Which excitation classes a density-matrix bound needs: trans-diazene (HNNH), (8e, 7o)

The model geometry is planar C2h, with these bond lengths in Å: N1–N2 1.23; N1–H1, N2–H2 1.04. Angle: H1–N1–N2 107°. Dihedral: H1–N1–N2–H2 180°. H is the Coulomb Hamiltonian of 8 electrons in the 7 natural orbitals of a ¹Ag CASSCF/STO-3G solution, with 4 inner orbitals (3 ag, 1 bu) kept full. This finite model is defined by its integrals in double precision, and its lower bounds say nothing about the continuum.

Orbitals (C2h labels; main atomic weights):
1 (bu): mixed; N 2s 51%, N 2p 48%
2 (bu): mixed; N 2p 57%, H 1s 33%
3 (ag): σ(N–H); N 2p 52%, H 1s 48%
4 (au): π(N1–N2); N 2p 100%
5 (bg): π*(N1–N2); N 2p 100%
6 (bu): σ*(N–H); H 1s 66%, N 2p 23%
7 (ag): σ*(N–H); H 1s 49%, N 2p 41%

The determinant Φ with occupations |2222000⟩ lies at −108.5534 hartree. E is H's lowest singlet eigenvalue, in millihartree (mEh) from there, and −E will be called the correlation energy. If operators are sorted by whether each index is filled or empty in Φ, which classes tighten the lower bound?

Energy bounds are rounded outwards (lower ones down, upper ones up). The gaps and percentages that follow come from the printed numbers.

⟨H⟩ is linear in the one- and two-electron density matrices (the moments), so its minimum under conditions that every state obeys is a lower bound, here certified in interval arithmetic. The minimizing moments are called the optimum. With annihilators a, occupations n = a†a and their total N, ⟨B†B⟩ ≥ 0 for any linear combination B of monomials aa (D), a†a† (Q) or a†a (G). For aaa (T1) or a†aa (T2), the three-electron terms cancel in ⟨B†B + BB†⟩ ≥ 0. The moments are spin-invariant, and obey the sum rules ⟨X(N − 8)⟩ = ⟨XS_z⟩ = 0 for X = 1 or a†a.

Full CI (139 ¹Ag functions) gives a state Ψ with the leading weights |2222000⟩ 0.913, |2220200⟩ 0.057, |2112011⟩ 0.0095, |2202020⟩ 0.0046, |2121101⟩ 0.0037, |2202002⟩ 0.0031 and occupations 1.995, 1.978, 1.971, 1.878, 0.127, 0.026, 0.025. Ψ proves E ≤ −101.0401 and is numerically exact, so a lower bound's gap to that is its own slack. DQG gives E ≥ −109.79 in 0.09 s, a gap of 8.7499 mEh, or 8.7% of the correlation energy.

Write o for an annihilator on the filled orbitals 1, 2, 3 and 4, and v for one on the empty 5, 6 and 7. The column Φ has ⟨B†B⟩, or ⟨B†B + BB†⟩, in Φ for a monomial B on distinct spin orbitals. Moments are uncertified. Barring one class of monomials from the B of DQG gives:
class | monomials | Φ | E ≥ without it | factor on the gap
oo (D) | C(8,2) = 28 | 1 | −111.51 | ×1.20
ov (D) | 8×6 = 48 | 0 | −110.17 | ×1.04
vv (D) | C(6,2) = 15 | 0 | −111.51 | ×1.20
o†o† (Q) | C(8,2) = 28 | 0 | −117.44 | ×1.87
o†v† (Q) | 8×6 = 48 | 0 | −111.64 | ×1.21
v†v† (Q) | C(6,2) = 15 | 1 | −116.43 | ×1.76
o†o (G) | 8×8 = 64 | 0 | −144.7 | ×4.99
o†v (G) | 8×6 = 48 | 0 | −229.5 | ×14.7
v†o (G) | 6×8 = 48 | 1 | −219.5 | ×13.5
v†v (G) | 6×6 = 36 | 0 | −157.0 | ×6.40

Without vv, the optimum violates D, for example on orbitals 4 [π(N1–N2)], 5 [π*(N1–N2)] and 6 [σ*(N–H)]. Take B₁ = a₄↓a₄↑, B₂ = a₅↓a₅↑ and B₃ = a₆↓a₆↑.
rounded mean of | Ψ | optimum
B₁†B₁ = n₄↑n₄↓ | 0.936 | 0.933
B₂†B₂ = n₅↑n₅↓ | 0.061 | 0.062
B₃†B₃ = n₆↑n₆↓ | 0.007 | 0.008
B₁†B₂ = a†₄↑a†₄↓a₅↓a₅↑ | −0.233 | −0.233
B₁†B₃ = a†₄↑a†₄↓a₆↓a₆↑ | −0.005 | −0.036
B₂†B₃ = a†₅↑a†₅↓a₆↓a₆↑ | 0.002 | −0.016
For B = B₁ + 3B₂ + 3B₃, the last column gives ⟨B†B⟩ = 0.933 + 9×0.062 + 9×0.008 − 6×0.233 − 6×0.036 − 18×0.016 = −0.339, against 0.156 in Ψ.

Without o†o†, the optimum violates Q, for example on orbitals 1 [mixed], 4 [π(N1–N2)] and 5 [π*(N1–N2)]. Take B₁ = a†₅↑a†₅↓, B₂ = a†₄↑a†₄↓ and B₃ = a†₁↑a†₁↓.
rounded mean of | Ψ | optimum
B₁†B₁ = (1−n₅↑)(1−n₅↓) = 1 − n₅↑ − n₅↓ + n₅↑n₅↓ | 0.934 | 0.924
B₂†B₂ = (1−n₄↑)(1−n₄↓) = 1 − n₄↑ − n₄↓ + n₄↑n₄↓ | 0.058 | 0.064
B₃†B₃ = (1−n₁↑)(1−n₁↓) = 1 − n₁↑ − n₁↓ + n₁↑n₁↓ | 0.002 | 0.006
B₁†B₂ = a₅↓a₅↑a†₄↑a†₄↓ = a†₄↑a†₄↓a₅↓a₅↑ | −0.233 | −0.240
B₁†B₃ = a₅↓a₅↑a†₁↑a†₁↓ = a†₁↑a†₁↓a₅↓a₅↑ | −0.045 | −0.075
B₂†B₃ = a₄↓a₄↑a†₁↑a†₁↓ = a†₁↑a†₁↓a₄↓a₄↑ | 0.011 | −0.020
For B = B₁ + 2B₂ + 2B₃, the last column gives ⟨B†B⟩ = 0.924 + 4×0.064 + 4×0.006 − 4×0.240 − 4×0.075 − 8×0.020 = −0.216, against 0.150 in Ψ.

Without o†v, the optimum violates G, for example on orbitals 2 [mixed], 4 [π(N1–N2)], 5 [π*(N1–N2)] and 7 [σ*(N–H)]. Take B₁ = a†₅↑a₄↑, B₂ = a†₄↓a₅↓ and B₃ = a†₂↑a₇↑.
rounded mean of | Ψ | optimum
B₁†B₁ = n₄↑(1−n₅↑) = n₄↑ − n₄↑n₅↑ | 0.936 | 0.917
B₂†B₂ = (1−n₄↓)n₅↓ = n₅↓ − n₄↓n₅↓ | 0.060 | 0.065
B₃†B₃ = (1−n₂↑)n₇↑ = n₇↑ − n₂↑n₇↑ | 0.005 | 0.053
B₁†B₂ = a†₄↑a₅↑a†₄↓a₅↓ = a†₄↑a†₄↓a₅↓a₅↑ | −0.233 | −0.246
B₁†B₃ = a†₄↑a₅↑a†₂↑a₇↑ = −a†₂↑a†₄↑a₇↑a₅↑ | 0.016 | 0.196
B₂†B₃ = a†₅↓a₄↓a†₂↑a₇↑ = −a†₂↑a†₅↓a₇↑a₄↓ | −0.004 | 0.005
For B = B₁ + 2B₂ − 2B₃, the last column gives ⟨B†B⟩ = 0.917 + 4×0.065 + 4×0.053 − 4×0.246 − 4×0.196 − 8×0.005 = −0.419, against 0.232 in Ψ.

Now add one three-index class to DQG. An eigenvalue is the least value of a condition's mean square over B with coefficients of norm 1, here at the DQG optimum (– if above −10⁻⁵).
class | monomials | Φ | eigenvalue | E ≥ | gap closed
ooo (T1) | C(8,3) = 56 | 1 | – | −109.79 | 0%
oov (T1) | C(8,2)×6 = 168 | 0 | −0.0052 | −106.75 | 35%
ovv (T1) | 8×C(6,2) = 120 | 0 | −0.0035 | −108.47 | 15%
vvv (T1) | C(6,3) = 20 | 1 | – | −109.79 | 0%
o†oo (T2) | 8×C(8,2) = 224 | 0 | −0.0024 | −109.51 | 3.2%
o†ov (T2) | 8×8×6 = 384 | 0 | −0.0055 | −106.53 | 37%
o†vv (T2) | 8×C(6,2) = 120 | 1 | – | −109.79 | 0%
v†oo (T2) | 6×C(8,2) = 168 | 1 | – | −109.79 | 0%
v†ov (T2) | 6×8×6 = 288 | 0 | −0.0050 | −107.03 | 32%
v†vv (T2) | 6×C(6,2) = 90 | 0 | −0.0027 | −109.56 | 2.6%

Within o†ov, the DQG optimum violates T2, for example on orbitals 2 [mixed], 3 [σ(N–H)], 4 [π(N1–N2)], 5 [π*(N1–N2)] and 7 [σ*(N–H)]. Take B₁ = a†₃↓a₇↑a₄↑, B₂ = a†₂↓a₅↑a₃↑ and B₃ = a†₃↓a₅↑a₂↑, with {B₁†, B₂} = 0 (braces are anticommutators).
rounded mean of | Ψ | DQG
{B₁†, B₁} = (1−n₃↓)n₄↑n₇↑ + n₃↓(1−n₄↑)(1−n₇↑) = n₃↓ − n₃↓n₄↑ − n₃↓n₇↑ + n₄↑n₇↑ | 0.0635 | 0.0646
{B₂†, B₂} = (1−n₂↓)n₃↑n₅↑ + n₂↓(1−n₃↑)(1−n₅↑) | 0.0099 | 0.0110
{B₃†, B₃} = n₂↑(1−n₃↓)n₅↑ + (1−n₂↑)n₃↓(1−n₅↑) | 0.0056 | 0.0042
{B₁†, B₃} = [(1−n₃↓) + n₃↓]a†₄↑a†₇↑a₅↑a₂↑ = a†₄↑a†₇↑a₅↑a₂↑ | 0.0106 | 0.0176
{B₂†, B₃} = −[n₅↑ + (1−n₅↑)]a†₃↑a†₃↓a₂↓a₂↑ = −a†₃↑a†₃↓a₂↓a₂↑ | −0.0055 | −0.0063
For B = B₁ − B₂ − 3B₃, the last column gives ⟨B†B + BB†⟩ = 0.0646 + 0.0110 + 9×0.0042 − 6×0.0176 − 6×0.0063 = −0.0300, against 0.0272 in Ψ. Alone, this 3×3 block gives E ≥ −109.48, closing 3.5% of the gap.

Two classes in the same B also bring their cross terms. The best six of the 21 pairs within T1 or T2:
pair | their separate shares | E ≥ | gap closed
o†oo with v†ov | 3.2% and 32% | −104.31 | 63%
o†ov with v†vv | 37% and 2.6% | −104.70 | 58%
o†ov with v†ov | 37% and 32% | −104.71 | 58%
o†ov with v†oo | 37% and 0% | −104.75 | 58%
oov with ovv | 35% and 15% | −105.35 | 51%
o†vv with v†ov | 0% and 32% | −105.54 | 49%

Across o†oo and v†ov, the DQG optimum violates T2, for example on orbitals 2 [mixed], 3 [σ(N–H)] and 6 [σ*(N–H)]. Take B₁ = a†₆↓a₆↑a₂↑ and B₂ = a†₃↓a₃↑a₂↑.
rounded mean of | Ψ | DQG
{B₁†, B₁} = n₂↑n₆↑(1−n₆↓) + (1−n₂↑)(1−n₆↑)n₆↓ = n₆↓ + n₂↑n₆↑ − n₂↑n₆↓ − n₆↑n₆↓ | 0.0052 | 0.0013
{B₂†, B₂} = n₂↑n₃↑(1−n₃↓) + (1−n₂↑)(1−n₃↑)n₃↓ | 0.0010 | −0.0003
{B₁†, B₂} = [n₂↑ + (1−n₂↑)]a†₃↓a†₆↑a₆↓a₃↑ = a†₃↓a†₆↑a₆↓a₃↑ | 0.0006 | 0.0017
The last column's −0.0003 for B₂ is already impossible, and the cross term makes it worse. For B = B₁ − B₂, ⟨B†B + BB†⟩ = 0.0013 − 0.0003 − 2×0.0017 = −0.0024, against 0.0050 in Ψ. Alone, this 2×2 block gives E ≥ −109.70, closing 1.0% of the gap.

Across o†ov and v†vv, the DQG optimum violates T2, for example on orbitals 2 [mixed], 3 [σ(N–H)], 4 [π(N1–N2)], 5 [π*(N1–N2)] and 6, 7 [σ*(N–H)]. Take B₁ = a†₅↓a₇↑a₆↑, B₂ = a†₄↓a₇↑a₃↑ and B₃ = a†₄↓a₆↑a₂↑.
rounded mean of | Ψ | DQG
{B₁†, B₁} = (1−n₅↓)n₆↑n₇↑ + n₅↓(1−n₆↑)(1−n₇↑) = n₅↓ − n₅↓n₆↑ − n₅↓n₇↑ + n₆↑n₇↑ | 0.0597 | 0.0579
{B₂†, B₂} = n₃↑(1−n₄↓)n₇↑ + (1−n₃↑)n₄↓(1−n₇↑) | 0.0083 | 0.0080
{B₃†, B₃} = n₂↑(1−n₄↓)n₆↑ + (1−n₂↑)n₄↓(1−n₆↑) | 0.0048 | 0.0024
{B₁†, B₂} = [n₇↑ + (1−n₇↑)]a†₄↓a†₆↑a₅↓a₃↑ = a†₄↓a†₆↑a₅↓a₃↑ | −0.0007 | 0.0052
{B₁†, B₃} = −[n₆↑ + (1−n₆↑)]a†₄↓a†₇↑a₅↓a₂↑ = −a†₄↓a†₇↑a₅↓a₂↑ | −0.0044 | −0.0073
{B₂†, B₃} = [(1−n₄↓) + n₄↓]a†₃↑a†₇↑a₆↑a₂↑ = a†₃↑a†₇↑a₆↑a₂↑ | 0.0058 | 0.0050
For B = B₁ − 2B₂ + 4B₃, the last column gives ⟨B†B + BB†⟩ = 0.0579 + 4×0.0080 + 16×0.0024 − 4×0.0052 − 8×0.0073 − 16×0.0050 = −0.0309, against 0.0445 in Ψ. Alone, this 3×3 block gives E ≥ −109.50, closing 3.3% of the gap.

From the best pair, classes are added according to the eigenvalue that they expose at the last optimum.
added | eigenvalue | spin-adapted operators | E ≥ | gap over −E | DQG gap closed | seconds
o†oo, v†ov | −0.0063 | 196 | −104.31 | 3.2% | 63% | 0.2
o†vv | −0.0081 | 244 | −103.021 | 2.0% | 77% | 0.2
o†ov | −0.0015 | 388 | −101.992 | 0.94% | 89% | 0.5
v†vv | −0.00043 | 424 | −101.516 | 0.47% | 95% | 0.6
v†oo | −0.00012 | 490 | −101.2240 | 0.18% | 98% | 0.7
ooo, oov, ovv, vvv | not calculated | 637 | −101.2222 | 0.18% | 98% | 0.8

With 31% of the operators, o†oo and v†ov bring 64% of what all of T1 and T2 bring.